Density-matrix bounds for phosphinosilylene (H₂PSiH) as it twists about Si–P, (6e, 6o)

The model geometry is C1, with these bond lengths in Å: Si–P 2.20; Si–H1 1.53; P–H2 1.41; P–H3 1.41. Angles: H2–P–Si 108°, H3–P–Si 112°, H1–Si–P 89°. Dihedrals: H2–P–Si–H1 151°, H3–P–Si–H1 41°. From there the two halves turn rigidly about Si–P, until the dihedral H1–Si–P–H2 is θ = 0°, 30°, 60°, 90°, 120°, 150° and 180°. At each point H is the Coulomb Hamiltonian of 6 electrons in the 6 natural orbitals of a singlet CASSCF/def2-SVP solution, with 13 inner orbitals kept full. This finite model is defined by its integrals in double precision, and its lower bounds say nothing about the continuum.

Orbitals at 150° (main atomic weights):
1: σ(P–H3); H3 1s 47%, P 3p 42%
2: mixed; P 3p 69%, Si 3p 12%
3: on Si; Si 3s 53%, Si 3p 41%
4: on Si; Si 3p 81%
5: σ*(Si–P, P–H3); P 3p 32%, H3 1s 21%, non-valence 31%
6: σ*(P–H3); P 3p 27%, H3 1s 26%, non-valence 26%

E(θ) is H's lowest singlet eigenvalue, in millihartree (mEh) from −631.156 hartree. The correlation energy will mean its depth below the restricted Hartree–Fock solution of H that is reached from Φ, the closed-shell determinant of these orbitals with most weight in that state. How do the lower bounds hold up along this path, and do MP2 or coupled cluster fall below them?

Energy bounds are rounded outwards (lower ones down, upper ones up), and MP2, CCSD and CCSD(T) energies towards E. The bounds' gaps, and the percentages that follow, come from the printed numbers.

⟨H⟩ is linear in the one- and two-electron density matrices (the moments), so its minimum under conditions that every state obeys is a lower bound, here certified in interval arithmetic. The minimizing moments are called the optimum. With annihilators a, occupations n = a†a and their total N, ⟨B†B⟩ ≥ 0 for any linear combination B of monomials aa (D), a†a† (Q) or a†a (G). For aaa (T1) or a†aa (T2), the three-electron terms cancel in ⟨B†B + BB†⟩ ≥ 0. The moments are spin-invariant, and obey the sum rules ⟨X(N − 6)⟩ = ⟨XS_z⟩ = 0 for X = 1 or a†a.

Full CI gives the trial state Ψ, which is numerically exact, so the gaps below are the lower bounds' own slack.
θ | natural occupations | weight of Φ | correlation energy | E ≤
0° | 1.98 1.97 1.93 0.08 0.03 0.01 | 0.94 | 45.2 | −33.584
30° | 1.98 1.98 1.92 0.08 0.02 0.01 | 0.94 | 44.3 | −17.961
60° | 1.98 1.98 1.92 0.09 0.03 0.01 | 0.94 | 44.1 | −11.784
90° | 1.98 1.98 1.93 0.08 0.02 0.02 | 0.94 | 44.0 | −22.143
120° | 1.98 1.97 1.94 0.08 0.03 0.02 | 0.94 | 44.9 | −37.632
150° | 1.98 1.97 1.93 0.08 0.03 0.02 | 0.94 | 45.6 | −45.441
180° | 1.98 1.97 1.93 0.08 0.03 0.02 | 0.94 | 46.0 | −39.958

Lower bounds, with each gap as a share of the correlation energy:
θ | DQ | DQG | DQG+T1 | DQG+T1+T2
0° | −73.6 (89%) | −35.009 (3.2%) | −33.801 (0.48%) | −33.595 (0.024%)
30° | −53.1 (79%) | −19.416 (3.3%) | −18.167 (0.47%) | −17.972 (0.025%)
60° | −38.6 (61%) | −13.282 (3.4%) | −11.982 (0.45%) | −11.793 (0.020%)
90° | −49.6 (62%) | −23.735 (3.6%) | −22.397 (0.58%) | −22.154 (0.025%)
120° | −71.8 (76%) | −39.604 (4.4%) | −37.931 (0.67%) | −37.648 (0.036%)
150° | −87.4 (92%) | −47.75 (5.1%) | −45.808 (0.80%) | −45.460 (0.042%)
180° | −87.3 (103%) | −42.57 (5.7%) | −40.383 (0.92%) | −39.980 (0.048%)
mean seconds | 0.07 | 0.1 | 0.3 | 1.4

Next is the DQG optimum, uncertified. An eigenvalue is the least value of a condition's mean square over B with coefficients of norm 1 (– if above −10⁻⁵).
θ | DQG gap | largest difference from Ψ's occupations | T1 eigenvalue | T2 eigenvalue | gap closed by T1
0° | 1.425 | 0.0022 | −0.0032 | −0.0045 | 85%
30° | 1.455 | 0.0023 | −0.0033 | −0.0044 | 86%
60° | 1.498 | 0.0029 | −0.0053 | −0.0095 | 87%
90° | 1.592 | 0.0032 | −0.0041 | −0.0063 | 84%
120° | 1.972 | 0.0036 | −0.0040 | −0.0054 | 85%
150° | 2.309 | 0.0041 | −0.0046 | −0.0065 | 84%
180° | 2.612 | 0.0049 | −0.0052 | −0.0073 | 84%

At 60°, Ψ has the leading weights |222000⟩ 0.939, |220200⟩ 0.041, |202020⟩ 0.0062 (digits are occupations of that point's natural orbitals, in order). The DQG optimum violates T2, for example on orbitals 1 [on P], 2 [σ(P–H3)], 4 [Si 3p] and 5 [σ*(P–H3)]. Take B₁ = a†₄↓a₅↑a₁↑ and B₂ = a†₄↓a₅↑a₂↑ (braces are anticommutators).
rounded mean of | Ψ | DQG
{B₁†, B₁} = n₁↑(1−n₄↓)n₅↑ + (1−n₁↑)n₄↓(1−n₅↑) = n₄↓ − n₁↑n₄↓ + n₁↑n₅↑ − n₄↓n₅↑ | 0.0080 | 0.0049
{B₂†, B₂} = n₂↑(1−n₄↓)n₅↑ + (1−n₂↑)n₄↓(1−n₅↑) | 0.0043 | 0.0005
{B₁†, B₂} = [(1−n₄↓)n₅↑ − n₄↓(1−n₅↑)]a†₁↑a₂↑ = −(n₄↓ − n₅↑)a†₁↑a₂↑ | −0.0007 | −0.0035
In the last column the cross term's size exceeds the Cauchy–Schwarz limit √(0.0049×0.0005) = 0.0016. For B = B₁ + 2B₂, ⟨B†B + BB†⟩ = 0.0049 + 4×0.0005 − 4×0.0035 = −0.0071, against 0.0224 in Ψ. Alone, this 2×2 block, the better of two tried, gives E ≥ −13.278, closing 0.3% of the gap.

At 150°, Ψ has the leading weights |222000⟩ 0.940, |220200⟩ 0.026, |202200⟩ 0.0049. The DQG optimum violates T1, for example on orbitals 1 [σ(P–H3)], 3 [on Si], 5 [σ*(Si–P, P–H3)] and 6 [σ*(P–H3)]. Take B₁ = a₅↑a₃↑a₁↑ and B₂ = a₆↑a₃↑a₁↑.
rounded mean of | Ψ | DQG
{B₁†, B₁} = n₁↑n₃↑n₅↑ + (1−n₁↑)(1−n₃↑)(1−n₅↑) = 1 − n₁↑ − n₃↑ − n₅↑ + n₁↑n₃↑ + n₁↑n₅↑ + n₃↑n₅↑ | 0.0055 | 0.0062
{B₂†, B₂} = n₁↑n₃↑n₆↑ + (1−n₁↑)(1−n₃↑)(1−n₆↑) | 0.0024 | 0.0010
{B₁†, B₂} = [n₁↑n₃↑ − (1−n₁↑)(1−n₃↑)]a†₅↑a₆↑ = −(1 − n₁↑ − n₃↑)a†₅↑a₆↑ | −0.0034 | −0.0037
In the last column the cross term's size exceeds the Cauchy–Schwarz limit √(0.0062×0.0010) = 0.0025. For B = B₁ + 2B₂, ⟨B†B + BB†⟩ = 0.0062 + 4×0.0010 − 4×0.0037 = −0.0046, against 0.0015 in Ψ. Alone, this 2×2 block gives E ≥ −47.72, closing 1.3% of the gap.

That optimum also violates T2, for example on orbitals 4 [on Si], 5 [σ*(Si–P, P–H3)] and 6 [σ*(P–H3)]. Take B₁ = a†₅↓a₆↑a₄↑ and B₂ = a†₆↓a₅↑a₄↑.
rounded mean of | Ψ | DQG
{B₁†, B₁} = n₄↑(1−n₅↓)n₆↑ + (1−n₄↑)n₅↓(1−n₆↑) = n₅↓ − n₄↑n₅↓ + n₄↑n₆↑ − n₅↓n₆↑ | 0.0049 | 0.0056
{B₂†, B₂} = n₄↑n₅↑(1−n₆↓) + (1−n₄↑)(1−n₅↑)n₆↓ | 0.0042 | 0.0012
{B₁†, B₂} = −[n₄↑ + (1−n₄↑)]a†₆↑a†₆↓a₅↓a₅↑ = −a†₆↑a†₆↓a₅↓a₅↑ | −0.0036 | −0.0042
In the last column the cross term's size exceeds the Cauchy–Schwarz limit √(0.0056×0.0012) = 0.0026. For B = B₁ + 2B₂, ⟨B†B + BB†⟩ = 0.0056 + 4×0.0012 − 4×0.0042 = −0.0064, against 0.0073 in Ψ. Alone, this 2×2 block gives E ≥ −47.72, closing 1.3% of the gap.

At 180°, where the DQG gap is largest in mEh, Ψ has the leading weights |222000⟩ 0.938, |220200⟩ 0.030, |202110⟩ 0.0037. The DQG optimum violates T1, for example on orbitals 1 [σ(P–H3)], 3 [on Si] and 5, 6 [σ*(Si–P, P–H3)]. Take B₁ = a₅↑a₃↑a₁↑ and B₂ = a₆↑a₃↑a₁↑.
rounded mean of | Ψ | DQG
{B₁†, B₁} = n₁↑n₃↑n₅↑ + (1−n₁↑)(1−n₃↑)(1−n₅↑) = 1 − n₁↑ − n₃↑ − n₅↑ + n₁↑n₃↑ + n₁↑n₅↑ + n₃↑n₅↑ | 0.0056 | 0.0062
{B₂†, B₂} = n₁↑n₃↑n₆↑ + (1−n₁↑)(1−n₃↑)(1−n₆↑) | 0.0024 | 0.0006
{B₁†, B₂} = [n₁↑n₃↑ − (1−n₁↑)(1−n₃↑)]a†₅↑a₆↑ = −(1 − n₁↑ − n₃↑)a†₅↑a₆↑ | 0.0034 | 0.0035
In the last column the cross term's size exceeds the Cauchy–Schwarz limit √(0.0062×0.0006) = 0.0019. For B = B₁ − 2B₂, ⟨B†B + BB†⟩ = 0.0062 + 4×0.0006 − 4×0.0035 = −0.0054, against 0.0016 in Ψ. Alone, this 2×2 block gives E ≥ −42.53, closing 1.5% of the gap.

That optimum also violates T2, for example on orbitals 4 [Si 3p] and 5, 6 [σ*(Si–P, P–H3)]. Take B₁ = a†₅↓a₆↑a₄↑ and B₂ = a†₆↓a₅↑a₄↑.
rounded mean of | Ψ | DQG
{B₁†, B₁} = n₄↑(1−n₅↓)n₆↑ + (1−n₄↑)n₅↓(1−n₆↑) = n₅↓ − n₄↑n₅↓ + n₄↑n₆↑ − n₅↓n₆↑ | 0.0056 | 0.0066
{B₂†, B₂} = n₄↑n₅↑(1−n₆↓) + (1−n₄↑)(1−n₅↑)n₆↓ | 0.0041 | 0.0008
{B₁†, B₂} = −[n₄↑ + (1−n₄↑)]a†₆↑a†₆↓a₅↓a₅↑ = −a†₆↑a†₆↓a₅↓a₅↑ | −0.0038 | −0.0044
In the last column the cross term's size exceeds the Cauchy–Schwarz limit √(0.0066×0.0008) = 0.0023. For B = B₁ + 2B₂, ⟨B†B + BB†⟩ = 0.0066 + 4×0.0008 − 4×0.0044 = −0.0078, against 0.0068 in Ψ. Alone, this 2×2 block gives E ≥ −42.54, closing 1.1% of the gap.

MP2, CCSD (iterated from the CISD amplitudes) and CCSD(T) are floating-point values for the same H, on the restricted Hartree–Fock solution that Φ relaxes to.
θ | HOMO–LUMO gap (hartree) | MP2 | CCSD | CCSD(T)
0° | 0.44 | −15.2 | −33.506 | −33.555
30° | 0.46 | 0.6 | −17.906 | −17.941
60° | 0.45 | 7.7 | −11.710 | −11.758
90° | 0.44 | −3.1 | −22.082 | −22.123
120° | 0.44 | −18.9 | −37.555 | −37.606
150° | 0.43 | −26.7 | −45.346 | −45.408
180° | 0.41 | −20.9 | −39.854 | −39.922
All the values shown lie above the upper bounds, and so above E.

One point's lower bound and another's upper bound enclose E(60°) − E(150°), which the trial energies put at 33.657.
conditions | at least | at most | width over that
DQG | −13.282 − (−45.441) = 32.159 | −11.784 − (−47.75) = 35.966 | 11%
DQG+T1 | −11.982 − (−45.441) = 33.459 | −11.784 − (−45.808) = 34.024 | 1.7%
DQG+T1+T2 | −11.793 − (−45.441) = 33.648 | −11.784 − (−45.460) = 33.676 | 0.083%
DQG proves that 150° is the lowest of these points in this orbital space, whereas DQ cannot rule out 0°, 30°, 90°, 120° or 180°.